21 + 2 unequal charges on the sphere S² with the Yukawa repulsion exp(−2r)/r

23 classical particles lie on the unit sphere in ℝ³: 21 of kind A with charge q = 1 and 2 of kind B with charge q = 2. A pair at chord distance r has the energy qq′ times exp(−2r)/r. Enclose the lowest total energy E₀.

Bounds are rounded outwards (lower ones down, upper ones up). Unless stated otherwise, gaps come from the printed bounds.

Write exp(−2r)/r as f(t), with t = x·y = 1 − r²/2. The zonal polynomials of S² are P₁ = t, P₂ = (3t² − 1)/2, P₃ = (5t³ − 3t)/2, P₄ = (35t⁴ − 30t² + 3)/8, … By the addition theorem, Σ_ij z_i z_j P_k(t_ij) ≥ 0 for any weights z.

First take z = q. Then any h = Σ c_k P_k ≤ f with c₁, c₂, … ≥ 0 gives E₀ ≥ [625c₀ − 29h(1)]/2, as Σq = 25 and Σq² = 29. That is the Delsarte–Yudin problem for M = 625/29 ≈ 21.552 equal particles. If their low multipoles vanished, a particle's partners would have Σ t^j = M⟨t^j⟩ − 1, with the uniform average ⟨t^j⟩, that is −1, 6.1839, −1, 3.3103, −1, 2.0788, … The best h of degree m touches f at the nodes t of their Gauss or Radau rule, with weights w, and proves 14.5 Σ w f. The table skips some m, and uses the unrounded t and w.
m | t (w) | f(t) | lower bound
1 | −0.049 (20.55) | 0.03813 | 11.3
2 | −1 (5.1), 0.265 (15.45) | 0.009158, 0.07301 | 17.0
3 | −0.603 (10.12), 0.489 (10.43) | 0.01554, 0.1312 | 22.11
4 | −1 (2.22), −0.341 (10.28), 0.587 (8.05) | 0.009158, 0.02309, 0.1785 | 24.57
5 | −0.797 (5.4), −0.092 (8.81), 0.650 (6.34) | 0.01190, 0.03520, 0.2243 | 26.03
7 | −0.921 (2.27), −0.548 (5.67), 0.070 (7.16), 0.679 (5.45) | 0.01012, 0.01683, 0.04792, 0.2517 | 26.584

A single h touches f at the same t for all pairs, whatever their charges. Instead give pairs of the kinds a and b their own h_ab = c_ab + Σ G_k[a, b] P_k ≤ f. If the matrices G_k are positive semidefinite, each multipole term T_k = ½ Σ_ij q_i q_j G_k[a_i, a_j] P_k(t_ij) is nonnegative, and E is a constant plus Σ_pairs qq′(f − h_ab) + Σ T_k. A certificate of degree 4, checked in interval arithmetic, is
h_AA = 0.1101 + 0.219 P₁ + 0.189 P₂ + 0.119 P₃ + 0.048 P₄
h_AB = 0.1046 + 0.196 P₁ + 0.159 P₂ + 0.089 P₃ + 0.03 P₄
h_BB = 0.0979 + 0.176 P₁ + 0.134 P₂ + 0.067 P₃ + 0.019 P₄
The G_k pass an exact positivity test, with determinants 0.00013, 4.5×10⁻⁵, 5.2×10⁻⁵, 1.2×10⁻⁵. The constant is qq′c_ab for each pair, less ½q² Σ_k G_k[a, a] for each particle:
E₀ ≥ 210 × 0.1101 + 84 × 0.1046 + 4 × 0.0979 − 10.5 × 0.575 − 4 × 0.396 = 24.6775.

Semidefinite programs give the best certificates. The middle columns are the dual optimum's nearest shell with at least 0.05 partners, as t (partners), and are uncertified.
degree | A around A | A around B | B around B | lower bound | seconds
1 | −0.036 (20) | −0.076 (21) | −0.117 (1) | 11.3 | 0.09
2 | 0.282 (15.1) | 0.226 (15.4) | 0.166 (1) | 17.0 | 0.1
4 | 0.611 (7.85) | 0.527 (8.01) | 0.435 (0.75) | 24.73 | 0.2
6 | 0.708 (5.15) | 0.591 (7.01) | 0.458 (0.07) | 26.868 | 0.3
8 | 0.715 (4.86) | 0.62 (6.32) | −0.7 (0.13) | 27.046 | 0.5
13 | 0.718 (4.77) | 0.617 (6.41) | −0.168 (0.2) | 27.065 | 0.7
22 | 0.718 (4.76) | 0.616 (6.43) | −0.178 (0.2) | 27.066 | 1.4

The best of 800 numerical descents (point group C2v) has its nearest pairs in these ranges (up to four in a row).
pairs | t (partners) | energy of all such pairs
A around A | 0.76 to 0.62 (4.67), 0.36 to 0.1 (4.76), 0.02 to −0.15 (2.48), −0.25 (0.38) | 20.4274
A around B | 0.66 to 0.59 (5), 0.5 (2), −0.002 to −0.02 (5), −0.21 (2) | 6.6463
B around B | −0.12 (1) | 0.1329
So 27.066 ≤ E₀ ≤ 27.207. Relative to the upper bound, the gap is 2.3% with a single h of degree 7, and with matrices 58% at degree 1, 38% at 2, 9.1% at 4, 1.2% at 6, 0.59% at 8, 0.52% at 13 and 0.52% at 22.

From unrounded values, the last gap comes from f − h on AA pairs (38%), f − h on AB pairs (16%), T₁₀ (11%), T₁₁ (8%) and other terms, each no larger (27% in all). In the degree-22 certificate, the top eigenvectors of G₁, G₂, …, times the charges, weight a B 1.71, 1.58, 1.41, 1.17, 0.87, 0.45, −0.33 times as much as an A, against the charge ratio 2.